Ising model on the two-sublattice honeycomb lattice, with J₁, J₂, Y and h

The infinite two-sublattice honeycomb lattice consists of the integer points (x, y) with x − y ≡ 1 (type A) or 2 (type B) mod 3, with metric R² = x² + xy + y². Each site has a spin σ = ±1, and H = Σ J σᵢσⱼ + Σ Y σᵢσⱼσₖσₗ − Σ h σᵢ, counting each pair once, with couplings labelled by symmetry class. Y acts on every image of the centred triangle (1,0), (−1,1), (0,1), (0,2) (1/2 per site).

class | R² | example | pairs per site
1 | 1 | (1,0) to (0,1), A–B | 3/2
2 | 3 | (1,0) to (0,2), A–A | 3/2

Bound the ground-state energy per site, E₀, for (J₁, J₂, Y, h) = (−3, 1, 2, 2), (−4, 2, −1, 2) and (3, 1, −1, 3).

With spatial averages M = ⟨σ⟩, C = ⟨σᵢσⱼ⟩ and U = ⟨σᵢσⱼσₖσₗ⟩, the energy per site is E = (3/2)J₁C₁ + (3/2)J₂C₂ + (1/2)YU − (1/2)hM_A − (1/2)hM_B. An inequality that holds in every state of a small cluster can be averaged over all the cluster's symmetry images. That makes it a linear constraint on these moments in any configuration, periodic or not. Below, a, b, c, … are the values on a cluster's sites, in order, and brackets give the classes of their pairs. Each step adds a constraint that the last optimum violates, and minimizes E again. The steps were picked from a wider search, with the final certificate known.

For (−3, 1, 2, 2), E = −M_A − M_B − (9/2)C₁ + (3/2)C₂ + U. Term by term, E ≥ −9 at the moments (M_A, M_B, C₁, C₂, U) = (1, 1, 1, −1, −1).
On the pair a (1,0), b (0,2) [types AA; in class 2], L₁ = ⟨(1−a)(1−b)⟩ = 1 − 2M_A + C₂ ≥ 0. It was −2 at the last optimum; now linear programming gives E ≥ −8 at (0, 1, 1, −1, −1).
On (1,0), (0,1) [types AB; in class 1], L₂ = ⟨(1+a)(1−b)⟩ = 1 + M_A − M_B − C₁ ≥ 0. It was −1; now E ≥ −7 at (0, 0, 1, −1, −1).
On the triangle a (1,0), b (0,1), c (0,2) [types ABA; ab, bc in class 1; ac in 2], ⟨(a−b+c)²⟩ = 3 − 4C₁ + 2C₂ ≥ 1, as the sum is odd, so L₃ = 1 − 2C₁ + C₂ ≥ 0. It was −2; now E ≥ −6 at (1, 1, 1, 1, −1).
On the centred triangle a (1,0), b (−1,1), c (0,1), d (0,2) [types AABA], add these lines, whose means follow the arrows:
  −(ac + bc + cd) → −3C₁
  −(ab + ad + bd) → −3C₂
  3abcd → 3U
Over 2⁴ states the least sum is −3, so L₄ = 1 − C₁ − C₂ + U ≥ 0. It was −2; now E ≥ −13/3 at (1/3, 1, 1/3, −1/3, −1).
The certificate is E + 13/3 = (1/2)L₁ + (11/6)L₃ + (5/6)L₄ + (1 − M_B) + (1/6)(1 + U), in which no term is negative. From above, a search of periodic cells suggests σ = −1 only at (1,0), with periods (3,0), (0,3) (6-site √3×√3 cell). Per cell 3 of 9 and 6 of 9 pairs are antiparallel, which matches the optimum, so E₀ = −13/3.
Relative to the ordering energy (a uniformly random configuration’s energy minus this one’s), 13/3, the gap went 108%, 85%, 62%, 38%, 0, and dropping one constraint reopens it to 15% (L₁), 62% (L₃) or 38% (L₄). For general couplings the multipliers are h/4 on L₁, (6J₂ − 6J₁ − h)/12 on L₃, (h − 3J₁ − 6J₂)/6 on L₄, h/2 on (1 − M_B) and (3J₁ + 6J₂ + 3Y − h)/6 on (1 + U). Varying J₂ alone, the proof holds for 5/6 ≤ J₂ ≤ 11/6. Below 5/6 the structure is beaten by σ = +1 everywhere, with moments (1, 1, 1, 1, 1).

For (−4, 2, −1, 2), E = −M_A − M_B − 6C₁ + 3C₂ − (1/2)U. With L₁ to L₄, E ≥ −11/2 at (1, 1, 1, 1, 1).
The certificate is E + 11/2 = (1/2)L₁ + (5/2)L₃ + (1 − M_B) + (1 − C₁) + (1/2)(1 − U). Take σ = +1 everywhere. Per cell 0 of 3 and 0 of 3 pairs are antiparallel, which matches the optimum, so E₀ = −11/2.
Relative to the ordering energy, 11/2, dropping one constraint reopens the gap to 73% (L₃). Dropping just L₁ costs nothing. As M_A = 1 − (1/2)L₁ + (1/2)L₃ − (1 − C₁), and M_A ≤ 1 always, any configuration within ε of E₀ has 1 − ε ≤ M_A ≤ 1.

For (3, 1, −1, 3), E = −(3/2)M_A − (3/2)M_B + (9/2)C₁ + (3/2)C₂ − (1/2)U. With L₁ to L₄, E ≥ −8 at (0, 1, −1, −1, 1).
On the sites of L₂, L₅ = ⟨(1−a)(1−b)⟩ = 1 − M_A − M_B + C₁ ≥ 0. It was −1; now E ≥ −13/2 at (0, 0, −1, −1, 1).
On the sites of L₃, (a+b+c)² ≥ 1 gives L₆ = 1 + 2C₁ + C₂ ≥ 0. It was −2; now E ≥ −7/2 at (1, −1, −1, 1, 1).
The certificate is E + 7/2 = (3/2)L₅ + (3/2)L₆ + (1/2)(1 − U). Take σ = −1 only at (1,0), (0,2), with periods (3,0), (0,3) (6-site √3×√3 cell). Per cell 6 of 9 and 6 of 9 pairs are antiparallel, and the moments are (−1/3, 1, −1/3, −1/3, 1), so E₀ = −7/2.
Relative to the ordering energy, 7/2, the gap went 129%, 86%, 0, and dropping one constraint reopens it to 86% (L₅) or 86% (L₆). The simpler choice of σ = −1 on type A and σ = +1 on type B has moments (−1, 1, −1, 1, −1), so the certificate's nonzero term is 1 − U = 2, and it lies (1/2)·2 = 1 above the lower bound.

The searches whose results were kept took 0.5 s.